Three protons and four neutrons in the 0h11/2 shell with pairing and a quadrupole force: bounds on the lowest I = 47/2, T = 1/2 level

Three protons and four neutrons occupy one j = 11/2 orbit, a finite basis of 24 states. In MeV,
H = −5 n₀ − 0.92 n₁ − 0.76 n₂ − 0.53 n₃ − 0.27 n₄ + 0.01 n₅ + 0.26 n₆ + 0.44 n₇ + 0.51 n₈ + 0.4 n₉ + 0.05 n₁₀ − 0.6 n₁₁,
where n_J counts the pairs of angular momentum J = 0, …, 11 (isospin 1 for even J, 0 for odd). The pair energies are those of a quadrupole–quadrupole attraction, rounded, with a further 4 MeV of attraction for J = 0. Bound E, the lowest of the 14 levels with total spin I = 47/2 and isospin T = 1/2.

Bounds are rounded outwards (lower ones down, upper ones up), and the certificate's collected terms down. Gaps and percentages come from the printed numbers.

⟨H⟩ depends only on the mean n_J ≥ 0, so minimizing it under any conditions that every state obeys bounds E from below. There are 7·6/2 = 21 pairs, so E ≥ 21·(−5) = −105. Written as a sum over pairs, T² fixes Y = n₀ + n₂ + n₄ + n₆ + n₈ + n₁₀ at T(T + 1)/2 + 3·7·5/8 = 27/2. Likewise I² fixes X = 2 n₁ + 6 n₂ + 12 n₃ + 20 n₄ + 30 n₅ + 42 n₆ + 56 n₇ + 72 n₈ + 90 n₉ + 110 n₁₀ + 132 n₁₁ at I(I + 1) + 7·5·j(j + 1) = 2303/4 + 5005/4 = 1827. These sum rules give −33.58, at n₀ = 324/55, n₁₀ ≈ 7.61 and n₁₁ = 15/2.

The square of the rank-k multipole operator (k = 2, …, 11) can't be negative. Recoupled into pairs, it is G_k = 7 + 2 Σ R_k(J) n_J ≥ 0, with R_k(J) = −12(−1)^J{11/2 11/2 J; 11/2 11/2 k} (a 6j symbol). The isovector one (k ≥ 1) is G′_k = 21 + 2 (Σ_(J even) − 3 Σ_(J odd)) R_k(J) n_J ≥ 0. The SO(5) quasi-spin Casimir gives n₀ = [(7 − v)(23 − v)/4 + t(t + 1) − 3/4]/12 at seniority v and reduced isospin t. State counting allows (v, t) = (5, 1/2) and (7, 1/2), with n₀ = 3/4 and 0, so n₀ ≤ 3/4.

Of these 22 inequalities the minimum violates eight. Each step imposes the violated one that raises the bound most. Only the closest runners-up are named, and bounds come from the unrounded minima.
1. Imposing n₀ ≤ 3/4 gives E ≥ −12.02, at n₀ = 3/4, n₂ = 87/16, n₁₀ = 117/16 and n₁₁ = 15/2. In its place, G₅ (which was −8.7) would give −20.48, G′₃ (which was −14) would give −25.55 and G′₁ (which was −21) would give −25.55.
2. G′₁ = 21 − (286 n₀ − 834 n₁ + 262 n₂ − 714 n₃ + 206 n₄ − 498 n₅ + 118 n₆ − 186 n₇ − 2 n₈ + 222 n₉ − 154 n₁₀ + 726 n₁₁)/143 is −20.7 there. Imposing G′₁ ≥ 0 gives E ≥ −11.04, at n₀ = 3/4, n₁ ≈ 1.42, n₂ ≈ 3.66, n₁₀ ≈ 9.09 and n₁₁ ≈ 6.08. In its place, G′₃ (which was −8.9) would give −11.19, G₃ (which was −1.1) would give −11.72 and G₁₁ (which was −1.1) would give −11.79.
3. G₃ = 7 − (6006 n₀ + 4998 n₁ + 3198 n₂ + 1006 n₃ − 1058 n₄ − 2450 n₅ − 2730 n₆ − 1722 n₇ + 294 n₈ + 2358 n₉ + 2574 n₁₀ − 2178 n₁₁)/3003 is −4.14 there. Imposing G₃ ≥ 0 gives E ≥ −9.90, at n₀ = 3/4, n₁ ≈ 1.42, n₂ ≈ 1.08, n₄ ≈ 2.98, n₁₀ ≈ 8.69 and n₁₁ ≈ 6.08. In its place, G′₂ (which was −2.8) would give −10.57.
4. G′₂ = 21 + (10010 n₀ − 27510 n₁ + 7562 n₂ − 15990 n₃ + 2690 n₄ + 210 n₅ − 2590 n₆ + 13314 n₇ − 5110 n₈ + 12090 n₉ − 550 n₁₀ − 18150 n₁₁)/5005 is −5.07 there. Imposing G′₂ ≥ 0 gives E ≥ −9.76, at n₀ = 3/4, n₂ ≈ 2.31, n₃ ≈ 1.36, n₄ ≈ 1.57, n₅ ≈ 0.207, n₁₀ ≈ 8.88 and n₁₁ ≈ 5.93. In its place, G′₄ (which was −0.55) would give −9.90.
5. G′₃ = 21 − (6006 n₀ − 14994 n₁ + 3198 n₂ − 3018 n₃ − 1058 n₄ + 7350 n₅ − 2730 n₆ + 5166 n₇ + 294 n₈ − 7074 n₉ + 2574 n₁₀ + 6534 n₁₁)/3003 is −2.1 there. Imposing G′₃ ≥ 0 gives E ≥ −9.58, at n₀ = 3/4, n₁ ≈ 0.8295, n₂ ≈ 1.986, n₄ ≈ 1.936, n₅ ≈ 0.6666, n₇ ≈ 0.1164, n₁₀ ≈ 8.828 and n₁₁ ≈ 5.887.
Now all 22 hold. For a certificate, subtract the conditions with rounded multipliers, collect terms, and give all 21 pairs the lowest coefficient:
H ≥ H − 3.923 (3/4 − n₀) − 0.08642 G′₁ − 0.2746 G₃ − 0.1652 G′₂ − 0.08938 G′₃ − 0.01285 (Y − 27/2) − 0.007218 (X − 1827)
≥ 1.3353 − 0.5195 n₀ − 0.5197 n₁ − 0.5199 n₂ − 0.5182 n₃ − 0.5198 n₄ − 0.5198 n₅ − 0.2301 n₆ − 0.5198 n₇ + 0.1805 n₈ − 0.5095 n₉ − 0.5198 n₁₀ − 0.5197 n₁₁
≥ 1.3353 − 21·0.5199 ≥ −9.59. The unrounded certificate, which isn't printed, proves the stronger −9.58.
Leaving out one group at a time, the linear program falls to −15.08 without seniority, to −11.56 without the G′_k and to −10.57 without the odd-rank G_k, and can spare the even-rank G_k.

Trial states in this sector bound E from above. One of greatest G₂, with n_J ≈ 0.52, 0.18, 0.63, 0.32, 0.97, 0.39, 1.50, 0.74, 2.93, 1.58, 6.95, 4.28, gives E ≤ −3.04. The best I = 47/2, T = 1/2 vector in 54 determinants (20 ms), with n_J ≈ 0.72, 0.13, 0.53, 0.29, 0.81, 0.45, 1.39, 0.79, 3.07, 1.75, 6.98, 4.10, gives E ≤ −3.60. The best vector's excess of 5.99 MeV over −9.59 comes from the certificate's terms (multiplier times value in the unrounded state), led by 0.7004·3.07 for n₈ (36%), 0.1652·8.90 for G′₂ (25%), 0.08938·7.94 for G′₃ (12%), 0.2746·2.37 for G₃ (11%) and 0.08642·5.07 for G′₁ (7%).

For O of the form a†a†a† (T1) or a†a†a (T2), the three-body terms of O†O + OO† ≥ 0 cancel, which leaves 61 matrix conditions on the n_J, of size ≤ 12. Step 5 violates 17, above all T2 at rank 7/2 and isospin 1/2. That one implies −6 n₀ + 15 n₁ + 11 n₂ + 22 n₃ + 22 n₄ + 2 n₅ + 14 n₆ − 3 n₇ + 23 n₈ + 98 n₉ − 18 n₁₀ − 18 n₁₁ ≥ 0, where step 5 has −192, and this cut alone gives −7.92. With all 61, a minimum (uncertified) has n_J ≈ 0.75, 0.25, 0.68, 0.53, 1.80, 0.30, 0.81, 0.32, 1.86, 1.34, 7.60, 4.76.
conditions | E ≥ | gap | time
sum rules | −33.58 | 879% | <1 ms
linear program | −9.58 | 175% | 4 ms
+ T1 | −9.58 | 175% | 40 ms
+ T2 | −5.90 | 67% | 0.1 s
Gaps to the upper bound are shares of the 3.41 MeV of binding below −0.19, the mean energy of all T = 1/2 states. So −5.90 ≤ E ≤ −3.60 MeV, with the lower bound from the T2 row, whose own certificate isn't printed.

Adding ⟨H⟩ ≤ −3.6 and extremizing each n_J encloses its mean in the true lowest state.
J | linear program | + T1, T2
0 | 0.00 to 0.75 | 0.16 to 0.75
1 | 0.00 to 1.76 | 0.00 to 0.92
2 | 0.00 to 3.77 | 0.00 to 1.99
3 | 0.00 to 3.12 | 0.00 to 1.59
4 | 0.00 to 4.68 | 0.00 to 3.26
5 | 0.00 to 3.63 | 0.00 to 1.79
6 | 0.00 to 5.98 | 0.00 to 3.21
7 | 0.00 to 3.82 | 0.00 to 2.18
8 | 0.00 to 6.93 | 1.50 to 5.05
9 | 0.00 to 4.45 | 0.83 to 2.80
10 | 4.69 to 10.67 | 5.83 to 8.26
11 | 2.55 to 5.90 | 3.49 to 4.77
An average state of this isospin has n₁₁ = 115/52, so the lowest one has at least 1.5 times as many J = 11 pairs.